Random springs in a harmonic plane of coupled ladders: the zero-point energy

Atoms of mass 1 on the infinite plane of coupled ladders (a square lattice whose horizontal bonds are, column by column, rungs and links) have one displacement x each. A site has 2 leg bonds, 1 rung bond and 1 link bond. A bond costs ½K(x_i − x_j)², with K = 4 (leg), 8 (rung) and 1 (link). Independently, with probability 1/2, each bond has its stiffness multiplied by 9.
Bound the quantum ground-state energy per atom, e, with ħ = 1.

Bounds and ranges, including those in percent, are rounded outwards (lower ends down, upper ends up). Gaps and other percentages come from the printed bounds.

Let ξ = 1 or 9 be the factor on a bond's stiffness, so that ξ_k = ⟨ξᵏ⟩ = 5, 41, 365, 3281. With D the force-constant matrix in mass-weighted coordinates, e = ½ tr √D per atom. This is 1.9388 to 1.9390 if every ξ = 1, and 5.8166 to 5.8170 if every ξ = 9. It is jointly concave in the ξ's and, as a trace norm, jointly convex in their square roots. By Jensen's inequality, the uniform crystal with ξ = 5 gives e ≤ 4.336, and that with ξ = 4 = ⟨√ξ⟩² gives e ≥ 3.877. The latter is also the energy of two pure domains, up to rounding.

At most μ₀ = 1 mode per atom can have ω > 0. The moments μ_k = tr Dᵏ per atom are sums over closed walks on the springs. Staying on one has the weight K(1/m_i + 1/m_j), and stepping to another at the same atom ±K/m. Using one bond j times brings a factor ξ_j:
μ₁ = 17ξ₁ = 85
μ₂ = 194ξ₂ + 192ξ₁² = 12754
μ₃ = 2564ξ₃ + 6048ξ₁ξ₂ + 1248ξ₁³ = 2331700
μ₄ = 36872ξ₄ + 100608ξ₁ξ₃ + 43200ξ₂² + 82176ξ₁²ξ₂ + 7232ξ₁⁴ = 465956232

Now 2e sums ω over the modes, and μ_k sums ω²ᵏ. By Hölder's inequality, e ≤ ½√(μ₀μ₁) ≤ 4.6098 and e ≥ ½√(μ₁³/μ₂) ≥ 3.4695. Polynomials that are nonnegative for ω ≥ 0 and have no odd power beyond ω, summed over the modes, do better:
(ω − 6)²(ω − 14)²(ω² + 40ω + 484) = ω⁶ − 548ω⁴ + 147568ω² − 1344000ω + 3415104 ≥ 0, so 2688000e ≤ 3415104μ₀ + 147568μ₁ − 548μ₂ + μ₃, or e ≤ 4.2043.
ω(ω − 8)²(ω − 15)²(649ω³ + 29854ω² + 484681ω + 2920080) = 649ω⁸ − 389522ω⁶ + 82947529ω⁴ − 9139435200ω² + 42049152000ω ≥ 0, so 84098304000e ≥ 9139435200μ₁ − 82947529μ₂ + 389522μ₃ − 649μ₄, or e ≥ 3.8619.

Such polynomials with n double roots need the moments up to μ_2n, and the best roots are Gauss nodes. The moments are exact, from an expansion in the fluctuations of ξ with the listed number of terms.
n | μ_2n/μ_(2n−1) | terms | e ≥ | e ≤ | gap/upper bound | seconds from n − 1 to n
2 | 200 | 111 | 3.871 | 4.204 | 7.9% | 0.002
3 | 217 | 819 | 3.987 | 4.141 | 3.7% | 0.004
4 | 227 | 5708 | 4.040 | 4.120 | 1.9% | 0.01
5 | 234 | 38428 | 4.063 | 4.112 | 1.2% | 0.09
6 | 239 | 253320 | 4.076 | 4.108 | 0.78% | 0.9
7 | 244 | 1647180 | 4.0835 | 4.1050 | 0.52% | 10
In all, 4.0835 ≤ e ≤ 4.1050.

The random mixture lies 5.2% to 5.9% above two pure domains. At other probabilities, with n = 6:
probability | μ₁ | μ₂ | e ≥ | e ≤ | excess over domains
0.1 | 30.6 | 2368.08 | 2.373 | 2.415 | 1.9% to 3.9%
0.25 | 51 | 5802 | 3.041 | 3.084 | 4.5% to 6.1%
0.75 | 119 | 21242 | 4.9960 | 5.0167 | 3.0% to 3.5%
0.9 | 139.4 | 27072.08 | 5.4942 | 5.5106 | 1.1% to 1.6%